Consistent marginals for the spin-½ Heisenberg two-leg ladder with four-spin exchange

Each cell n ∈ ℤ has spins aₙ and bₙ of length ½ (ħ = 1), and

H = Σₙ [aₙ·aₙ₊₁ + bₙ·bₙ₊₁ + aₙ·bₙ + 2 (aₙ·bₙ)(aₙ₊₁·bₙ₊₁)].

Bound the ground-state energy per cell, e, by requiring a cluster's density matrix to look translation invariant.

Gaps and percentages come from the printed, rounded numbers, unless stated otherwise.

On the consecutive sites b₁, a₂, b₂, a₃, b₃, a₄ (written b₁…a₄), sharing each term equally among its copies gives

K = (1/2) (a₂·a₃ + a₃·a₄ + b₁·b₂ + b₂·b₃ + a₂·b₂ + a₃·b₃) + 2 (a₂·b₂)(a₃·b₃),

whose translates add up to H. The sectors of K begin at −1.125 for total spin 0 (5 multiplets), −1.2151 for 1 (9), −0.786 for 2 (5) and 0.875 for 3 (1). So e ≥ −1.216 (bounds are verified and rounded outwards). Averaged over translations, the true state has the same reduced density matrix (marginal) on b₁…a₃ and b₂…a₄, and minimizing ⟨K⟩ under that condition raises the bound to −1.101. To see what matters, each row below requires one more operator to have the same mean on all its copies in the cluster. Each was picked for its gain and simplicity, from up to 13 tried at that step.

operator | copies' means in the previous optimal density matrix | e ≥ | part of the full gain so far | lost if only this row is dropped (from unrounded values)
aₙ·aₙ₊₁ | −0.25, −0.50 | −1.200 | 14% | 54%
bₙ·bₙ₊₁ | −0.56, −0.17 | −1.125 | 79% | 54%
bₙ·aₙ₊₁ | −0.25, 0.25, −0.25 | −1.101 | 100% | 21%

The multipliers of these conditions add terms that cancel between translates. Rounded, they give the certificate

K′ = 0.75 a₂·a₃ + 0.25 a₃·a₄ + 0.25 b₁·b₂ + 0.75 b₂·b₃ + 0.5 a₂·b₂ + 0.5 a₃·b₃ + 2 (a₂·b₂)(a₃·b₃) − 0.25 b₁·a₂ + 0.5 b₂·a₃ − 0.25 b₃·a₄.

The sectors of K′ begin at −0.875 for total spin 0, −1.1034 for 1, −0.901 for 2 and 0.875 for 3. So e ≥ −1.104. The last row's −1.101 uses the multipliers before rounding, in a separate certificate.

On a₁…a₄, equal shares give −1.133, and equal marginals on a₁…a₃ and a₂…a₄ give −1.030.

operator | copies' means in the previous optimal density matrix | e ≥ | part of the full gain so far | lost if only this row is dropped (from unrounded values)
aₙ·aₙ₊₁ | −0.36, −0.14, −0.63 | −1.094 | 38% | 39%
aₙ·bₙ | −0.32, −0.04, −0.19 | −1.074 | 57% | 24%
(aₙ·aₙ₊₂)(aₙ₊₁·bₙ₊₁) | 0.037, −0.022 | −1.056 | 75% | 19%
bₙ·aₙ₊₁ | 0.15, 0.15, 0.01 | −1.041 | 89% | 13%
(aₙ·aₙ₊₁)(bₙ·aₙ₊₂) | 0.173, 0.123 | −1.038 | 92% | 3%
aₙ·bₙ₊₁ | 0.178, 0.156 | −1.036 | 94% | 2%
aₙ·aₙ₊₂ | 0.145, 0.133 | −1.035 | 95% | 0.8%

Rounded, the multipliers of these conditions give

K″ = 0.42 a₁·a₂ + 0.5 a₂·a₃ + 0.08 a₃·a₄ + 0.5 b₁·b₂ + 0.5 b₂·b₃ + 0.16 a₁·b₁ + 0.62 a₂·b₂ + 0.22 a₃·b₃ + (a₁·b₁)(a₂·b₂) + (a₂·b₂)(a₃·b₃) + 0.84 (a₁·a₃)(a₂·b₂) − 0.84 (a₂·a₄)(a₃·b₃) − 0.04 b₁·a₂ + 0.3 b₂·a₃ − 0.26 b₃·a₄ + 0.12 (a₁·a₂)(b₁·a₃) − 0.12 (a₂·a₃)(b₂·a₄) + 0.18 a₁·b₂ − 0.18 a₂·b₃ + 0.16 a₁·a₃ − 0.16 a₂·a₄.

The sectors of K″ begin at −1.035 for total spin ½, −1.039 for 3/2, −1.038 for 5/2 and 0.875 for 7/2. So e ≥ −1.039. The last row's −1.035 uses the multipliers before rounding, and the full −1.030 uses all the conditions, in separate certificates.

Matrix-product states of bond dimension χ give e ≤ −0.760 (χ = 2), −0.912 (χ = 4), −0.942 (χ = 8), −0.948 (χ = 16) and −0.950 (χ = 32). The best product state found has −0.625, so the correlation energy is about 0.325. The table's three lower bounds impose no condition, equal means for the terms of H, and equal marginals. The gap from the third to −0.950 is given relative to the correlation energy.

best cluster tried of each length | states | no condition | terms of H | marginals | gap | time
a₁…b₂ | 16 | −1.125 | −1.125 | −1.125 | 54% | 0.03 s
a₁…a₃ | 32 | −1.325 | −1.125 | −1.125 | 54% | 0.04 s
b₁…a₄ | 64 | −1.216 | −1.125 | −1.101 | 46% | 0.03 s
a₁…a₄ | 128 | −1.133 | −1.069 | −1.030 | 25% | 0.06 s
a₁…b₄ | 256 | −1.087 | −1.015 | −1.012 | 19% | 0.09 s
a₁…a₅ | 512 | −1.086 | −1.012 | −0.988 | 12% | 0.2 s
a₁…b₅ | 1024 | −1.025 | −0.986 | −0.980 | 9.2% | 0.6 s
a₁…a₆ | 2048 | −1.053 | −0.986 | −0.980 | 9.2% | 6 s

Hence −0.980 ≤ e ≤ −0.950. The lower bound comes from the marginals on a₁…b₅, by a separate certificate that is not printed. On a₁…a₆, operators outside H close 17% of the gap left at −0.986.

uncertified mean | optimum on 6 spins | on 11 | trial state
aₙ·aₙ₊₁ | −0.407 | −0.397 | −0.374
bₙ·bₙ₊₁ | −0.407 | −0.397 | −0.374
aₙ·bₙ | −0.163 | −0.166 | −0.181
(aₙ·bₙ)(aₙ₊₁·bₙ₊₁) | −0.062 | −0.010 | −0.010
bₙ·aₙ₊₁ | 0.157 | 0.151 | 0.159

The optimum has entropy 1.58 bits on b₁…a₄ but 2.31 on b₁…a₃, a drop that no translation-invariant state can have. On a₁…a₆ the drop is 1.3 bits.

With coefficient g on O = (aₙ·bₙ)(aₙ₊₁·bₙ₊₁), equal marginals within a₁…a₅ and freshly optimized trial states with χ ≤ 16 give:

g | e ≥ | e ≤ | product state | gap | ⟨O⟩ at the optimum | in the trial state
0.5 | −1.079 | −1.043 | −0.719 | 11% | 0.150 | 0.170
1 | −1.024 | −0.980 | −0.688 | 15% | 0.082 | 0.084
2 | −0.988 | −0.948 | −0.625 | 12% | −0.009 | −0.009
3 | −1.040 | −0.991 | −0.583 | 12% | −0.084 | −0.075
4 | −1.142 | −1.094 | −0.563 | 9.0% | −0.115 | −0.130